Raising a lower bound a few operators at a time: two S–F σ bonds and two lone pairs of sulfur difluoride

Sulfur difluoride (F₂S, SMILES FSF, with its heavy atoms numbered from the left). Bond lengths in Å: F1–S, S–F3 1.63. We keep 8 electrons in 6 localized RHF/6-31G orbitals, and freeze the other 26. Filled in the mean field: 1 = σ(F1–S), 2 = σ(S–F3), 3 = p(F3), 4 = p(S). Empty: 5 = σ*(F1–S), 6 = σ*(S–F3).

Let a_p and b_p remove an up and a down electron from orbital p, and E_pq = a_p†a_q + b_p†b_q. Then H = Σ h_pq E_pq + ½ Σ (pq|rs) (E_pq E_rs − δ_qr E_ps) is defined by these rounded integrals, with h_pq = h_qp and (pq|rs) = (qp|rs) = (rs|pq). Any others are set to zero. That can drop small repulsion integrals, apart from their mean field, which we add to h. With that and the rounding, this H is only a model of the active space. Energies are in millihartree.
h11 = −3670, h22 = −4553, h33 = −4041, h44 = −3008, h55 = −2858, h66 = −3274, h12 = −71, h15 = 119, h16 = −57, h25 = −16, h26 = 358, h34 = −63, h56 = 107
(11|11) = 800, (11|22) = 308, (11|33) = 246, (11|44) = 369, (11|55) = 566, (11|66) = 348, (22|22) = 800, (22|33) = 714, (22|44) = 369, (22|55) = 348, (22|66) = 566, (33|33) = 914, (33|44) = 286, (33|55) = 280, (33|66) = 498, (44|44) = 504, (44|55) = 405, (44|66) = 405, (55|55) = 492, (55|66) = 380, (66|66) = 492
(14|14) = 11, (15|15) = 157, (16|16) = 9, (23|23) = 54, (24|24) = 11, (25|25) = 9, (26|26) = 157, (36|36) = 19, (45|45) = 25, (46|46) = 25, (56|56) = 23
(11|15) = 165, (11|16) = −13, (11|25) = −21, (11|26) = 51, (11|56) = −26, (22|15) = −51, (22|16) = 21, (22|25) = 13, (22|26) = −165, (22|56) = −26, (33|15) = −31, (33|16) = 18, (33|25) = 19, (33|26) = −221, (33|34) = −8, (33|56) = −24, (44|12) = 7, (44|15) = −67, (44|26) = 67, (55|15) = 46, (55|25) = −10, (55|26) = 51, (55|56) = −8, (66|15) = −51, (66|16) = 10, (66|26) = −46, (66|56) = −8
(12|15) = −8, (12|26) = 8, (12|56) = −7, (14|45) = −16, (15|16) = −14, (15|26) = −14, (15|56) = −10, (16|56) = −10, (23|24) = 8, (23|36) = −27, (23|46) = 9, (24|46) = 16, (25|26) = −14, (25|56) = 10, (26|56) = 10

E₀ is the lowest energy of this finite-basis H for 8 electrons with total spin 0. ⟨H⟩ is linear in the moments γ_pq = ⟨E_pq⟩ and Γ(pq|rs) = ⟨E_pq E_rs⟩ − δ_qr γ_ps, the spin-free one- and two-electron reduced density matrices (RDMs). As H is real, we can take the state to be real, with γ_pq = γ_qp and Γ(pq|rs) = Γ(rs|pq) = Γ(qp|sr). Minimizing ⟨H⟩ over all values of the moments that meet a chosen set of necessary conditions is a semidefinite program, and gives a lower bound (the variational 2-RDM method, or bootstrap).

Our operators are the excitations E_pq, the triplet excitations M_pq = √6 b_p†a_q, the singlet pairs S_pq = b_q a_p + b_p a_q, the triplet pairs T_pq = √6 a_q a_p, the hole pairs S† and T†, and c_p = √2 a_p and c†. The square roots only clear fractions. Averaging a state over all directions of its spin leaves γ and Γ unchanged, so we always do so, for trial states too. Then γ and Γ determine the averages of our operators' products. Normal ordering gives
⟨E_pq†E_rs⟩ = δ_pr γ_qs + Γ(qp|rs)
⟨S_pq†S_rs⟩ = Γ(pr|qs) + Γ(ps|qr)
⟨T_pq†T_rs⟩ = Γ(pr|qs) − Γ(ps|qr)
For holes, add 2δ_pq w_rs + 2δ_rs w_pq − δ_ps w_rq − δ_rq w_ps to each Γ(pq|rs), where w = δ − γ.

The N-representability conditions that we impose are:
- Sum rules, two for the number of electrons and one for the total spin: Σ γ_pp = 8, Σ_r Γ(pq|rr) = 7γ_pq and Σ_r Γ(pr|rq) = −2γ_pq.
- Box bounds: 0 ≤ γ_pp ≤ 2, 0 ≤ Γ(pp|qq) ≤ 4, and any other γ is within ±1 and Γ within ±2.
- ⟨A†A⟩ ≥ 0 for each single operator A above.
- The square O†O has ⟨O†O⟩ ≥ 0 for every real combination O of the operators in a chosen basis, so that their moment matrix ⟨A†B⟩ is positive semidefinite. It has a block for each type of operator, and the constant 1 counts as type E. Complete blocks give the P (S, T), Q (S†, T†) and G (E, M) conditions.

This H is small enough to diagonalize, so we do that first. To make a trial state, we take the main kets of the exact lowest state, and optimize and round their amplitudes. This trial state, which we don't normalize, gives an upper bound. In its kets, pq creates the singlet pair a_p†b_q† + a_q†b_p†, and pp creates a_p†b_p†.
ψ = 500|11 22 33 44⟩ − 46|11 33 44 66⟩ − 46|22 33 44 55⟩ − 17|11 22 33 66⟩ − 16|11 22 33 55⟩ − 7|11 22 44 66⟩ + 6|11 26 33 44⟩ − 6|15 22 33 44⟩ − 4|11 22 34 66⟩ + 4|11 33 44 56⟩ + 4|22 33 44 56⟩ + 4|33 44 55 66⟩ + 3|15 26 33 44⟩ − 2|12 33 44 55⟩
Its energy is U ≈ −18541.718, and its correlation energy, counted from its first ket, is 32. The orbitals hold 1.98, 1.98, 2.00, 2.00, 0.02 and 0.02 electrons. By the gap we mean U minus the lower bound, and by a gain or loss a rise or fall of the lower bound. We also solve with complete blocks beforehand, and use that bound and E₀ to judge our progress and decide when to stop.

We start with these operators in the basis:
Complete blocks: M
The bound is then −19483.

At each step we look for single operators or small groups that would rule out the current minimizer, and shortlist them, mainly by cheap estimates that use ψ. We try each candidate by solving again, and keep the one that raises the bound most per operator. Those that we show or work through are picked afterwards: the winner, and a sample that favours large gains and violations. Choices are made before rounding, and ties or very near ties are broken arbitrarily. Gains, losses and computed bounds follow from the rounded gaps, so a very small gain or loss shows as zero. Moments, matrix entries, weights and other diagnostics are each rounded from unrounded values, so they can disagree in the last digits, or show as zero when small. Numbers are computed in floating point unless they are called proved. Proved bounds are rounded outwards, and the windows between them come from the printed numbers, as do percentages. By the minimizer we mean the optimal moments, taken near their analytic centre if they aren't unique.

In tables, O combines the new operators, and perhaps some already in the basis, so that its square has a negative average at the minimizer.

Steps 1 to 3, showing only what we keep:
step | gap | add | O | ⟨O†O⟩ | in ψ | gain
1 | 941 | T23†, T36† | T23† + T36† | −7.8 | 0 | 554
2 | 387 | S23†, S36† | S23† − S36† | −2.4 | 0 | 213
3 | 173.5 | S11†, S55† | S11† + S55† | −2.8 | 3.3 | 97.5

The dual solution is a certificate: it writes ⟨H⟩ as the bound plus nonnegative terms, such as weighted squares. A term's slack is its value in ψ, so the slacks add up to the gap and show where the bound, or ψ, falls short. In a tight certificate, an operator's square can therefore have a large weight only if the operator nearly annihilates ψ. A certificate's split into squares isn't unique, so squares that we quote in different places can come from different splits.

Step 4. The gap is 76.0. We try 29 candidates, and show 10.
Slack in each block or other part of the certificate, leaving out any that rounds to zero: single operators 6, M 56, S† 14.
Terms with most slack, taking at most one from each block: the square of M26 + 0.44 M22 + 0.3 M66 − 0.28 M25 + … with weight 82 has 14; the square of S11† + 0.23 S55† with weight 194 has 14; the square of S22† with weight 131 has 4.4.
(a) The minimizer has γ66 = 0.66 (0.02 in ψ) and Γ(11|33) = 2.89 (3.96 in ψ). For A = S36† and B = S13†,
⟨A†A⟩ = 2 − γ33 − γ66 + Γ(33|66) + Γ(36|63) = 0
⟨A†B⟩ = −γ16 + Γ(13|36) + Γ(16|33) = −0.34, ⟨B†B⟩ = 2 − γ11 − γ33 + Γ(11|33) + Γ(13|31) = 0.27
So O = A + 0.7B has ⟨O†O⟩ = −0.34, against 0 in ψ.
Adding S13† gains 6.5.
(b) The minimizer has Γ(11|11) = 1.51 (1.98 in ψ), γ55 = 0.62 (0.02 in ψ), Γ(11|15) = −0.16 (−0.02 in ψ; coefficient 330 in ⟨H⟩), γ11 = 1.73, γ15 = 0.05, Γ(11|55) = 0.71 and Γ(15|51) = −0.36. For O = S15† + 0.9 S11†,
⟨O†O⟩ = [2 − γ11 − γ55 + Γ(11|55) + Γ(15|51)] + 0.81[4 − 4γ11 + 2Γ(11|11)] + 1.8[2Γ(11|15) − 2γ15] = 0.00 + 0.08 − 0.76 = −0.68, against 0.021 in ψ.
Adding S15† gains 33.1.
Gains from other candidates: S16† → 7.0; S24† → 4.6; S44† → 12.0; S45† → 0.9; S66† → 2.9; T14†, T24† and T45† → 19.9; T14†, T45† and T46† → 25.4; T24† → 6.1.
We keep S15†, which puts a singlet pair into σ(F1–S) and σ*(F1–S). Since S15† puts an electron into the nearly full σ(F1–S), it nearly annihilates ψ, and its square averages to only 0.0010 there. The new certificate has S15† in the square of S15† + 0.57 S11† + 0.08 S55†, with weight 267, and its cross terms with S15† supply 88 of the coefficient 92 of Γ(15|55) in ⟨H⟩.

Step 5. The gap is 42.9. We try 28 candidates, and show 11.
Slack by part: box bounds 0.2, single operators 4.2, M 36.0, S† 2.5.
Terms with most slack: the square of M26 + 0.53 M15 + 0.3 M12 + 0.29 M22 + … with weight 75 has 8; the square of S22† with weight 101 has 3.4.
(a) The minimizer has Γ(36|36) = −0.42 (−0.03 in ψ; coefficient 19 in ⟨H⟩) and Γ(33|33) = 1.73 (2.00 in ψ). For A = S33†, B = S22† and C = S66†,
⟨A†A⟩ = 4 − 4γ33 + 2Γ(33|33) = 0
⟨A†B⟩ = 2Γ(23|23) = −0.16, ⟨B†B⟩ = 4 − 4γ22 + 2Γ(22|22) = 0
⟨A†C⟩ = 2Γ(36|36) = −0.84, ⟨B†C⟩ = 2Γ(26|26) = −0.75, ⟨C†C⟩ = 4 − 4γ66 + 2Γ(66|66) = 3.41
So O = A + 0.9B + 0.4C has ⟨O†O⟩ = −1.0, against 0.37 in ψ.
Adding S22†, S33† and S66† gains 23.4, and separately they gain 0.6, 1.0 and 0.6.
(b) The minimizer has γ55 = 0.21 (0.02 in ψ) and Γ(15|51) = −0.15 (0.00 in ψ; coefficient 157 in ⟨H⟩). For A = S15† and B = S34†,
⟨A†A⟩ = 2 − γ11 − γ55 + Γ(11|55) + Γ(15|51) = 0.000
⟨A†B⟩ = Γ(13|54) + Γ(14|53) = −0.037, ⟨B†B⟩ = 2 − γ33 − γ44 + Γ(33|44) + Γ(34|43) = 0.17
So O = A + 0.2B has ⟨O†O⟩ = −0.0080, against 0.0010 in ψ.
Adding S34† gains 0.6.
(c) The minimizer has Γ(45|45) = −0.31 (−0.06 in ψ; coefficient 25 in ⟨H⟩), Γ(11|11) = 1.92, Γ(14|14) = −0.08, Γ(15|15) = −0.24, Γ(44|44) = 1.72 and Γ(55|55) = 0. For O = S55 + 0.2 S44 + 0.1 S11,
⟨O†O⟩ = 2Γ(55|55) + 0.08Γ(44|44) + 0.02Γ(11|11) + 0.8Γ(45|45) + 0.4Γ(15|15) + 0.08Γ(14|14) = 0.000 + 0.138 + 0.038 − 0.248 − 0.096 − 0.006 = −0.174, against 0.11 in ψ.
Adding S11, S44 and S55 gains 4.0.
Gains from other candidates: S13† → 0.7; S16† → 2.2; S44† → 5.0; S46† → 1.7; T14† → 1.0; T14† and T45† → 3.9; T24† → 2.9; T35† → 0.4.
We keep S22†, S33† and S66†. To see why S22† and S66† go together, note that S22†|11 33 44 66⟩ = S66†|11 22 33 44⟩. These kets have amplitudes −46 and 500 in ψ, so they cancel in S22† + 0.092 S66†. Its square averages to 0.00055 in ψ, against 0.034 for S22† alone. The new certificate has S66† in the square of S22† + 0.21 S33† + 0.12 S66† + 0.1 S11† + …, with weight 200, and its cross terms with S66† supply 99 of the coefficient 157 of Γ(26|26) in ⟨H⟩.

Step 6. The gap is 19.46. We try 25 candidates, and show 8.
Slack by part: single operators 0.5, M 17.4, S† 1.6.
Terms with most slack: the square of M16 − 0.58 M56 + 0.52 M65 − 0.47 M12 + … with weight 23 has 3.8; the square of S22† + 0.67 S11† + 0.59 S15† + 0.13 S66† + … with weight 126 has 1.2.
(a) The minimizer has Γ(15|26) = 0.46 (0.02 in ψ; coefficient −28 in ⟨H⟩), γ22 = 1.96, γ55 = 0.07, γ66 = 0.07, Γ(15|51) = −0.04, Γ(15|62) = 0.01, Γ(26|26) = −0.23 and Γ(26|62) = −0.03. For O = E15 − 0.5 E26 − 0.3 E62,
⟨O†O⟩ = [γ55 + Γ(15|51)] + 0.25[γ66 + Γ(26|62)] + 0.09[γ22 + Γ(26|62)] − Γ(15|62) − 0.6Γ(15|26) + 0.3Γ(26|26) = 0.030 + 0.010 + 0.174 − 0.010 − 0.276 − 0.069 = −0.141, against 0.14 in ψ.
Adding E15, E26 and E62 gains 3.19.
(b) The minimizer has γ66 = 0.07 (0.02 in ψ). For A = T36† and B = T46†,
⟨A†A⟩ = 6 − 3γ33 − 3γ66 + Γ(33|66) − Γ(36|63) = 0
⟨A†B⟩ = −3γ34 + Γ(34|66) − Γ(36|64) = −0.08, ⟨B†B⟩ = 6 − 3γ44 − 3γ66 + Γ(44|66) − Γ(46|64) = 0.01
So O = A + 0.9B has ⟨O†O⟩ = −0.14, against 0.005 in ψ.
Adding T46† gains 0.94.
(c) For O = E15 − 0.2 E62,
⟨O†O⟩ = [γ55 + Γ(15|51)] + 0.04[γ22 + Γ(26|62)] − 0.4Γ(15|26) = 0.030 + 0.077 − 0.184 = −0.077, against 0.087 in ψ.
Adding E15 and E62 gains 1.78.
Gains from other candidates: S26† → 2.94; S44† → 3.33; S56† → 1.52; T24† → 0.42; T45† → 0.06.
We keep S44†, which puts a singlet pair into p(S). Since S44† puts an electron into the nearly full p(S), it nearly annihilates ψ, and its square averages to only 0.0085 there. The new certificate has S44† in the square of S44† + 0.41 S22† + 0.32 S11† + 0.12 S55† + …, with weight 36, and its cross terms with S44† supply 17 of the coefficient 25 of Γ(45|45) in ⟨H⟩.

Step 7. The gap is 16.13. We try 24 candidates, and show 9.
The minimizer has γ66 = 0.06 (0.02 in ψ) and Γ(26|43) = 0.027 (0.000 in ψ; coefficient 0 in ⟨H⟩). For A = T36† and B = T24†,
⟨A†A⟩ = 6 − 3γ33 − 3γ66 + Γ(33|66) − Γ(36|63) = 0
⟨A†B⟩ = Γ(23|46) − Γ(26|43) = −0.042, ⟨B†B⟩ = 6 − 3γ22 − 3γ44 + Γ(22|44) − Γ(24|42) = 0.02
So O = A + 0.8B has ⟨O†O⟩ = −0.054, against 0 in ψ.
Adding T24† gains 0.40.
Other candidates:
add | O | ⟨O†O⟩ | in ψ | gain
E15, E26, E62 | E15 − 0.5 E26 − 0.3 E62 | −0.13 | 0.14 | 3.34
S13† | S36† + 0.8 S13† | −0.015 | 0 | 0.23
S25† | S22† + 0.4 S25† + 0.11 S66† | −0.0031 | 0.0043 | 0.39
S26† | S26† − S33† | −0.083 | 0.0005 | 1.99
S34† | S22† + 0.5 S34† + 0.1 S66† | −0.0091 | 0.0011 | 0.26
S56† | S44† − 0.7 S11† − 0.6 S22† + 0.1 S56† | −0.034 | 0.018 | 1.44
T14†, T45†, T46† | T14† + T45† + T46† | −0.20 | 0.013 | 1.37
T46† | T36† + 0.8 T46† | −0.075 | 0.0039 | 0.50
We keep S26†, which puts a singlet pair into σ(S–F3) and σ*(S–F3). The new certificate has S26† in the square of S26† − 0.25 S22† − 0.11 S15† − 0.014 S66† + …, with weight 361, and its cross terms with S26† supply 387 of the coefficient 716 of γ26 in ⟨H⟩.

Step 8. The gap is 14.14. We try 24 candidates, and show 7.
Slack by part: single operators 0.3, M 12.6, S† 1.2.
The minimizer has Γ(15|26) = 0.46 (0.02 in ψ; coefficient −28 in ⟨H⟩), γ11 = 1.97, γ66 = 0.04, Γ(15|51) = −0.01 and Γ(26|62) = −0.01. For O = E26 − 0.2 E51,
⟨O†O⟩ = [γ66 + Γ(26|62)] + 0.04[γ11 + Γ(15|51)] − 0.4Γ(15|26) = 0.030 + 0.078 − 0.184 = −0.076, against 0.087 in ψ.
Adding E26 and E51 gains 2.62.
Other candidates:
add | O | ⟨O†O⟩ | in ψ | gain
E15, E26, E51, E62 | E15 − E26 + 0.3 E51 − 0.3 E62 | −0.42 | 0.16 | 6.80
S16† | S16† + S26† | −0.013 | 0.017 | 0.78
S56† | S44† − 0.6 S11† − 0.5 S22† + 0.1 S56† | −0.018 | 0.016 | 0.92
T26†, T34† | T26† + 0.9 T34† | −0.077 | 0.0005 | 0.24
T35† | T23† − 0.6 T35† | −0.0056 | 0.00055 | 0.05
T46† | T36† + 0.7 T46† | −0.026 | 0.0030 | 0.28
We keep E15, E26, E51 and E62. Note that E15|22 33 44 55⟩ = E51|11 22 33 44⟩. These kets have amplitudes −46 and 500 in ψ, so they cancel in E15 + 0.092 E51. Its square averages to 0.0010 in ψ, against 0.018 for E15 alone. The new certificate has E51 in the square of E26 − 0.73 E15 + 0.13 E62 − 0.12 E51, with weight 55, and its cross terms with E51 supply −13 of the coefficient −28 of Γ(15|26) in ⟨H⟩.

Step 9. The gap is 7.34. We try 29 candidates, and show 10.
Slack by part: single operators 0.1, E 0.4, M 5.7, S† 1.1.
(a) The minimizer has Γ(44|44) = 1.977 (1.995 in ψ) and Γ(14|14) = 0.014 (0.006 in ψ; coefficient 11 in ⟨H⟩). For A = S44†, B = S11†, C = S22† and D = S56†,
⟨A†A⟩ = 4 − 4γ44 + 2Γ(44|44) = 0.028
⟨A†B⟩ = 2Γ(14|14) = 0.028, ⟨B†B⟩ = 4 − 4γ11 + 2Γ(11|11) = 0.043
⟨A†C⟩ = 2Γ(24|24) = 0.026, ⟨B†C⟩ = 2Γ(12|12) = 0.009, ⟨C†C⟩ = 4 − 4γ22 + 2Γ(22|22) = 0.043
⟨A†D⟩ = 2Γ(45|46) = −0.075, ⟨B†D⟩ = 2Γ(15|16) = 0.12, ⟨C†D⟩ = 2Γ(25|26) = 0.11, ⟨D†D⟩ = 2 − γ55 − γ66 + Γ(55|66) + Γ(56|65) = 1.97
So O = A − 0.6B − 0.6C + 0.1D has ⟨O†O⟩ = −0.022, against 0.017 in ψ.
Adding S56† gains 1.39.
(b) The minimizer has γ66 = 0.040 (0.020 in ψ) and γ34 = 0.008 (0.001 in ψ; coefficient −126 in ⟨H⟩). For A = T36† and B = T46†,
⟨A†A⟩ = 6 − 3γ33 − 3γ66 + Γ(33|66) − Γ(36|63) = 0
⟨A†B⟩ = −3γ34 + Γ(34|66) − Γ(36|64) = −0.033, ⟨B†B⟩ = 6 − 3γ44 − 3γ66 + Γ(44|66) − Γ(46|64) = 0.014
So O = A + 0.8B has ⟨O†O⟩ = −0.044, against 0.0039 in ψ.
Adding T46† gains 0.34.
(c) The minimizer has Γ(12|33) = 0.026 (0.001 in ψ; coefficient 0 in ⟨H⟩) and Γ(22|33) = 3.93 (3.96 in ψ). For A = T23† and B = T13†,
⟨A†A⟩ = 6 − 3γ22 − 3γ33 + Γ(22|33) − Γ(23|32) = 0
⟨A†B⟩ = −3γ12 + Γ(12|33) − Γ(13|32) = 0.022, ⟨B†B⟩ = 6 − 3γ11 − 3γ33 + Γ(11|33) − Γ(13|31) = 0.010
So O = A − 0.8B has ⟨O†O⟩ = −0.029, against 0 in ψ.
Adding T13† gains 0.13.
Gains from other candidates: the constant → 0.26; E11 → 0.24; E22 → 0.25; E52 → 0.11; E55 → 0.16; S11, S44 and S55 → 0.79; S34† → 0.32.
We keep S56†, which puts a singlet pair into σ*(F1–S) and σ*(S–F3). The new certificate has S56† in the square of S15† + 0.98 S22† + 0.96 S11† − 0.06 S56† + …, with weight 89, and its cross terms with S56† supply −19 of the coefficient −28 of Γ(15|16) in ⟨H⟩.

Step 10. The gap is 5.95. We try 29 candidates, and show 7.
Terms with most slack: the square of M22 + 0.62 M65 − 0.48 M56 − 0.28 M21 + … with weight 43 has 1.8; the square of S11† + 0.92 S22† + 0.7 S15† + 0.63 S44† + … with weight 63 has 0.6; the square of E26 − 0.67 E15 + 0.13 E62 − 0.11 E51 with weight 60 has 0.38.
(a) The minimizer has Γ(45|45) = −0.116 (−0.06 in ψ; coefficient 25 in ⟨H⟩), Γ(55|55) = 0.008 (0.019 in ψ), Γ(15|15) = −0.199 (−0.182 in ψ; coefficient 157 in ⟨H⟩), Γ(11|11) = 1.97, Γ(14|14) = 0.01 and Γ(44|44) = 1.98. For O = S55 + 0.1 S11 + 0.1 S44,
⟨O†O⟩ = 2Γ(55|55) + 0.02Γ(11|11) + 0.02Γ(44|44) + 0.4Γ(15|15) + 0.4Γ(45|45) + 0.04Γ(14|14) = 0.016 + 0.039 + 0.040 − 0.080 − 0.046 + 0.000 = −0.031, against 0.020 in ψ.
Adding S11, S44 and S55 gains 0.91.
(b) The minimizer has Γ(26|62) = −0.013 (−0.003 in ψ; coefficient 157 in ⟨H⟩) and Γ(15|26) = 0.09 (0.02 in ψ; coefficient −28 in ⟨H⟩). For A = E26, B = E62, C = E51 and D = E33,
⟨A†A⟩ = γ66 + Γ(26|62) = 0.0239
⟨A†B⟩ = Γ(26|26) = −0.1984, ⟨B†B⟩ = γ22 + Γ(26|62) = 1.96
⟨A†C⟩ = Γ(15|26) = 0.087, ⟨B†C⟩ = Γ(15|62) = −0.02, ⟨C†C⟩ = γ11 + Γ(15|51) = 1.96
⟨A†D⟩ = Γ(26|33) = 0.072, ⟨B†D⟩ = Γ(26|33) = 0.07, ⟨C†D⟩ = Γ(15|33) = −0.07, ⟨D†D⟩ = γ33 + Γ(33|33) = 3.97
So O = A + 0.1B − 0.04C − 0.02D has ⟨O†O⟩ = −0.0015, against 0.0021 in ψ.
Adding E33 gains 0.26.
Gains from other candidates: S12† → 0.41; S24† → 0.10; T13† → 0.19; T14†, T45† and T46† → 0.88; T35† → 0.36.
We keep S12†, which puts a singlet pair into σ(F1–S) and σ(S–F3). The new certificate has S12† in the square of S12† − 0.97 S15† + 0.74 S22† + 0.45 S11† + …, with weight 25, and its cross terms with S12† supply −117 of the coefficient −142 of γ12 in ⟨H⟩.

Step 11. The gap is 5.54. We try 30 candidates, and show 10.
(a) The minimizer has γ66 = 0.034 (0.020 in ψ). For A = T36† and B = T46†,
⟨A†A⟩ = 6 − 3γ33 − 3γ66 + Γ(33|66) − Γ(36|63) = 0
⟨A†B⟩ = −3γ34 + Γ(34|66) − Γ(36|64) = −0.021, ⟨B†B⟩ = 6 − 3γ44 − 3γ66 + Γ(44|66) − Γ(46|64) = 0.011
So O = A + 0.8B has ⟨O†O⟩ = −0.027, against 0.0039 in ψ.
Adding T46† gains 0.20.
(b) The minimizer has γ55 = 0.034 (0.019 in ψ) and Γ(25|33) = −0.015 (0.000 in ψ; coefficient 38 in ⟨H⟩). For A = T23† and B = T35†,
⟨A†A⟩ = 6 − 3γ22 − 3γ33 + Γ(22|33) − Γ(23|32) = 0
⟨A†B⟩ = 3γ25 + Γ(23|35) − Γ(25|33) = 0.020, ⟨B†B⟩ = 6 − 3γ33 − 3γ55 + Γ(33|55) − Γ(35|53) = 0.005
So O = A − 0.9B has ⟨O†O⟩ = −0.032, against 0.0012 in ψ.
Adding T35† gains 0.32.
(c) The minimizer has Γ(15|51) = −0.011 (−0.002 in ψ; coefficient 157 in ⟨H⟩) and Γ(15|26) = 0.08 (0.02 in ψ; coefficient −28 in ⟨H⟩). For A = E15, B = E51, C = E62 and D = E33,
⟨A†A⟩ = γ55 + Γ(15|51) = 0.0235
⟨A†B⟩ = Γ(15|15) = −0.1985, ⟨B†B⟩ = γ11 + Γ(15|51) = 1.97
⟨A†C⟩ = Γ(15|26) = 0.084, ⟨B†C⟩ = Γ(15|62) = −0.02, ⟨C†C⟩ = γ22 + Γ(26|62) = 1.97
⟨A†D⟩ = Γ(15|33) = −0.072, ⟨B†D⟩ = Γ(15|33) = −0.07, ⟨C†D⟩ = Γ(26|33) = 0.07, ⟨D†D⟩ = γ33 + Γ(33|33) = 3.98
So O = A + 0.1B − 0.04C + 0.02D has ⟨O†O⟩ = −0.0016, against 0.0022 in ψ.
Adding E33 gains 0.26.
Gains from other candidates: the constant → 0.24; E11 → 0.20; S11, S44 and S55 → 0.69; S13† → 0.14; S14† → 0.07; S24† → 0.05; S34† → 0.25.
We keep T35†, which puts a triplet pair into p(F3) and σ*(F1–S).

Step 12. The gap is 5.22. We try 30 candidates, and show 9.
add | O | ⟨O†O⟩ | in ψ | gain
E11, E22, E55, E66 | E55 − E66 + 0.6 E11 − 0.6 E22 | −0.054 | 0.021 | 1.41
E22 | E26 + 0.1 E62 − 0.04 E51 − 0.02 E22 | −0.0016 | 0.0021 | 0.22
S11, S44, S55 | S55 + 0.1 S11 + 0.05 S44 | −0.035 | 0.0021 | 0.94
S11, S44, S55, S66 | S55 + 0.3 S66 + 0.1 S11 + 0.1 S44 | −0.040 | 0.018 | 1.24
S24† | S36† − 0.8 S24† | −0.0045 | 0 | 0.07
S34† | S11† + 0.8 S34† + 0.1 S55† | −0.012 | 0.0010 | 0.26
T24† | T36† + 0.8 T24† | −0.017 | 0 | 0.12
T26†, T34† | T26† + 0.8 T34† | −0.054 | 0.0005 | 0.19
T46† | T36† + 0.7 T46† | −0.021 | 0.0030 | 0.15
We keep E11, E22, E55 and E66. The sum E11 + E55 counts the electrons in σ(F1–S) and σ*(F1–S) together, and that number fluctuates much less than its parts: its variance is 0.0043 in ψ, against 0.034 for E11 alone. The new certificate has E11 in the square of E55 − 0.92 E66 + 0.74 E11 − 0.74 E22 + …, with weight 29.

With 23 operators added, the bound is −18545.53 and the gap is 3.81. We stop here to keep the program small.

Gains from completing one block: E → 1.72; S → 1.01; S† → 0.88; T → 0.00; T† → 1.26.
Completing every block, which gives all of P, Q and G, would leave a gap of 0.717. Adding the T1 and T2 conditions as well, ⟨O†O + OO†⟩ ≥ 0 for every cubic O, would leave 0.219.

To see which of the first 11 choices still matter, we take each out of the final basis in turn:
operators | gain when added | loss if removed now
T23†, T36† | 554 | 323
S23†, S36† | 213 | 24.98
S11†, S55† | 97.5 | 14.36
S15† | 33.1 | 1.00
S22†, S33†, S66† | 23.4 | 16.96
S44† | 3.33 | 2.58
S26† | 1.99 | 1.32
E15, E26, E51, E62 | 6.80 | 8.98
S56† | 1.39 | 1.73
S12† | 0.41 | 0.18
T35† | 0.32 | 0.38

Call an orbital full if it holds over 1.5 electrons in ψ, empty if under 0.5, and otherwise half-full. This is what the bound loses when a whole class of operators is taken out of the basis, leaving aside the constant and any linear operators:
block | takes electrons from | puts them into | operators | loss
E | full | full | 2 | 1.21
E | empty | full | 2 | 8.96
E | full | empty | 2 | 8.96
E | empty | empty | 2 | 1.11
M | full | full | 16 | 1012
M | empty | full | 8 | 196.1
M | full | empty | 8 | 5.36
M | empty | empty | 4 | 134.8
S† | – | full, full | 6 | 180.2
S† | – | empty, full | 3 | 61.9
S† | – | empty, empty | 3 | 20.59
T† | – | full, full | 1 | 323
T† | – | empty, full | 2 | 323

A cheaper search takes the candidate with the highest score per operator at each step, without trying the others. Let −v be the lowest eigenvalue that the candidate's block would have at the minimizer, and s the average in ψ of that eigenvector's square. To offset the factors √6, we divide the violations in blocks M, T and T† by 3 before comparing them. From the same start, each score picks up to 16 operators, and stops sooner if it finds no candidate that fits. These are its picks, and the gap after each:
By the violation v: E11, E26, E33 and E62 → 383; E44 → 233.1; E55 → 66.3; E65 → 59.3; E15 → 48.8; E22 → 29.73; S11†, S44†, S55† and S66† → 15.56; S22† → 12.78; S33† → 11.01; E51 → 7.64.
By the relative violation v/(v + s): S13† and S23† → 934; S14† → 924; S24† → 923; S36† → 877; S35† → 863; S46† → 832; S45† → 791; T13† and T14† → 791; T23† → 770; T24† → 757; T36† → 96.9; T35† → 89.1; T46† → 77.0; T45† → 70.1.
By their product v²/(v + s): E11, E26, E33 and E62 → 383; E44 → 233.1; E25 → 220.0; E55 → 63.1; E56 → 54.1; E15 → 44.9; E22 → 28.34; S22†, S44†, S55† and S66† → 19.16; S11† → 12.49; S33† → 10.63.
The search above left 7.34 after 16 operators.

The sum-of-squares certificate for the conditions that we chose, rounded to rational numbers and verified in exact arithmetic, proves E₀ ≥ −18545.53. These are some of its main squares:
weight | operator | slack
199 | S22† − 0.72 S26† + 0.09 S66† + 0.08 S12† + … | 0.20
196 | S11† + 0.72 S15† + 0.09 S55† + 0.08 S12† + … | 0.21
163 | E15 − 0.12 E26 + 0.1 E51 + 0.09 E55 + … | 0.19
148 | E26 + 0.1 E62 − 0.08 E66 + 0.04 E55 + … | 0.15
88 | M26 + 0.32 M66 − 0.27 M22 − 0.1 M62 + … | 0.14
85 | M15 + 0.29 M11 − 0.28 M55 − 0.1 M51 + … | 0.15
Note that S11†|22 33 44 55⟩ = S55†|11 22 33 44⟩. These kets have amplitudes −46 and 500 in ψ, so they cancel in S11† + 0.092 S55†. Its square averages to 0.00056 in ψ, against 0.034 for S11† alone.

With the trial state, we have proved −18545.53 ≤ E₀ ≤ −18541.71, a window of 3.82, or 12% of ψ's correlation energy. Our earlier diagonalization gave E₀ ≈ −18541.94, so the lower bound is off by 3.59 and the upper by 0.23.